Bound states of a tree with seven attractive vertices and one lead

The wires are BD, CE, DF, DG, GI, HJ, JK, KM, LN of length 1; AB, BC, GH, JL of length 2. A half-infinite lead starts at M. A continuous ψ has the energy ∫ψ′² + Σαψ(vertex)², with α = −2 at C, D and H; α = −1 at I, K, L and N; α = 0 at A, E, F and G; α = 1 at B, J and M. Count the levels λ = −κ² below the continuum, and bound them.

Bounds on λ and κ are rounded outwards (lower ones down, upper ones up), and for the supersolution κ coth κℓ is rounded down and κ/sinh κℓ up. Percentages and factors come from the printed bounds, and are rounded up.

For given vertex values, named after the vertices, the least energy is approached with ψ linear on the wires and nearly constant on the leads:

A²/2 + 3B² − C²/2 + D² + E² + F² + 5G²/2 − H²/2 + 7J²/2 + K² + L²/2 + 2M² − AB − BC − 2BD − 2CE − 2DF − 2DG − GH − 2GI − 2HJ − 2JK − JL − 2KM − 2LN
= (1/2)(A − B)² + (E − C)² − (3/2)(C + B/3)² + (8/3)(B − 3D/8)² + (F − D)² − (3/8)(D + 8G/3)² + 2(M − K/2)² + (1/2)(K − 2J)² + (31/6)(G − 3H/31 − 6I/31)² − (6/31)(I + H/2)² − (1/2)(H + 2J)² + (7/2)(J − L/7)² + (3/7)(L − 7N/3)² − (7/3)N².

With five negative squares, there are exactly five negative levels.

Cutting every wire at its midpoint lowers all levels, and forcing ψ = 0 at a vertex's neighbours raises the lowest. Either way, each attractive vertex is left at the centre of a star, whose κ solves one equation.

vertex | cut star | pinned star
C, H | κ[tanh(κ/2) + tanh(κ)] = 2, κ ≤ 1.362 | κ[coth(κ) + coth(2κ)] = 2, κ ≥ 0.742
D | κ[3 tanh(κ/2)] = 2, κ ≤ 1.223 | unbound: Σ1/ℓ = 3 ≥ 2
I, N | κ[tanh(κ/2)] = 1, κ ≤ 1.544 | unbound: Σ1/ℓ = 1 ≥ 1
K | κ[2 tanh(κ/2)] = 1, κ ≤ 1.044 | unbound: Σ1/ℓ = 2 ≥ 1
L | κ[tanh(κ/2) + tanh(κ)] = 1, κ ≤ 0.888 | unbound: Σ1/ℓ = 3/2 ≥ 1

So −2.39 ≤ λ₁ ≤ −0.550.

For given vertex values, the least energy plus κ²∫ψ² is a quadratic form. Its matrix Q has the diagonal α + κ×(leads) + Σκ coth κℓ and the off-diagonals −κ/sinh κℓ. At κ = 1.17, (κ coth κℓ, κ/sinh κℓ) is (1.419, 0.804) for ℓ = 1; (1.191, 0.228) for ℓ = 2. Rounded down and applied to (1, 1, 5, 2, 3, 2, 2, 5, 4, 3, 2, 26, 1, 50), Q gives

A: 1.191×1 − 0.228×1 = 0.963
B: 4.801×1 − 0.228×(1 + 5) − 0.804×2 = 1.825
C: 0.610×5 − 0.228×1 − 0.804×3 = 0.41
D: 2.257×2 − 0.804×(1 + 2 + 2) = 0.494
E: 1.419×3 − 0.804×5 = 0.237
F: 1.419×2 − 0.804×2 = 1.23
G: 4.029×2 − 0.804×(2 + 4) − 0.228×5 = 2.094
H: 0.610×5 − 0.228×2 − 0.804×3 = 0.182
I: 0.419×4 − 0.804×2 = 0.068
J: 5.029×3 − 0.804×(5 + 2) − 0.228×26 = 3.531
K: 1.838×2 − 0.804×(3 + 1) = 0.46
L: 1.610×26 − 0.228×3 − 0.804×50 = 0.976
M: 3.589×1 − 0.804×2 = 1.981
N: 0.419×50 − 0.804×26 = 0.046

Such a positive vector with no negative row (a supersolution) makes Q positive semidefinite, so λ₁ ≥ −1.3689. In general Q has one negative pivot for each level below −κ². Take the pivots from A to N.

At κ = 1.16 they are 1.18, 4.73, 0.584, 2.10, 0.298, 1.10, 3.61, 0.581, 0.228, 3.87, 1.66, 1.58, 3.18, 0.0012, and at 1.159 the negative one is N's −0.00021, so −1.3456 ≤ λ₁ ≤ −1.3432.
At κ = 1.104 they are 1.13, 4.59, 0.495, 1.98, 0.0061, 0.883, 3.12, 0.488, 0.151, 3.42, 1.56, 1.49, 3.05, −0.078, and at 1.103 the negative ones are F's −7.2 and N's −0.079, so −1.2189 ≤ λ₂ ≤ −1.2166.
At κ = 0.979 they are 1.02, 4.26, 0.301, 1.72, −1.15, 0.880, 3.00, 0.293, 0.034, 0.483, 0.083, −1.86, 8.78, 0.051, and at 0.978 the negative ones are E's −1.2, K's −0.36 and N's −0.10, so −0.9585 ≤ λ₃ ≤ −0.9564.
At κ = 0.839 they are 0.900, 3.91, 0.097, 1.41, −7.30, 0.687, 2.39, 0.080, −0.292, 0.656, 0.237, 0.140, −20.1, 0.140, and at 0.838 the negative ones are E's −7.4, I's −0.30, L's −0.58 and N's −0.047, so −0.7040 ≤ λ₄ ≤ −0.7022.
At κ = 0.393 they are 0.599, 2.91, −0.420, 0.881, 3.17, −0.075, 18.4, −0.361, 0.00091, 1.76, 0.562, 0.422, 0.308, −5.46, and at 0.392 the negative ones are C's −0.42, F's −0.077, H's −0.36, I's −0.00036 and N's −1.4, so −0.15445 ≤ λ₅ ≤ −0.15366.

Against those upper bounds, κ² of the deepest cut stars overstates the binding energies by at most 78%, 96%, 94%, a factor of 2.7 and a factor of 9.8, and the supersolution, with κ set just above the numerical ground state's, overstates the first by at most 2.0%.

With R the inverse of the zero-energy form's matrix, changing one α by −1/Rᵥᵥ makes that form singular, and a level passes through zero.

vertex | α | Rᵥᵥ | the count becomes
A | 0 | 2 | 6 for α < −1/2
B | 1 | 0 | 5 for every α
C | −2 | −2/3 | 4 for α ≥ −1/2
D | −2 | −8/3 | 4 for α ≥ −13/8 ≈ −1.63
E | 0 | 1/3 | 6 for α < −3
F | 0 | −5/3 | 4 for α ≥ 3/5
G | 0 | 0 | 5 for every α
H | −2 | −6/7 | 4 for α ≥ −5/6 ≈ −0.833
I | −1 | −113/21 | 4 for α ≥ −92/113 ≈ −0.814
J | 1 | 2/7 | 6 for α < −5/2
K | −1 | 22/7 | 6 for α < −29/22 ≈ −1.32
L | −1 | 0 | 5 for every α
M | 1 | 9/7 | 6 for α < 2/9 ≈ 0.222
N | −1 | −3/7 | 4 for α ≥ 4/3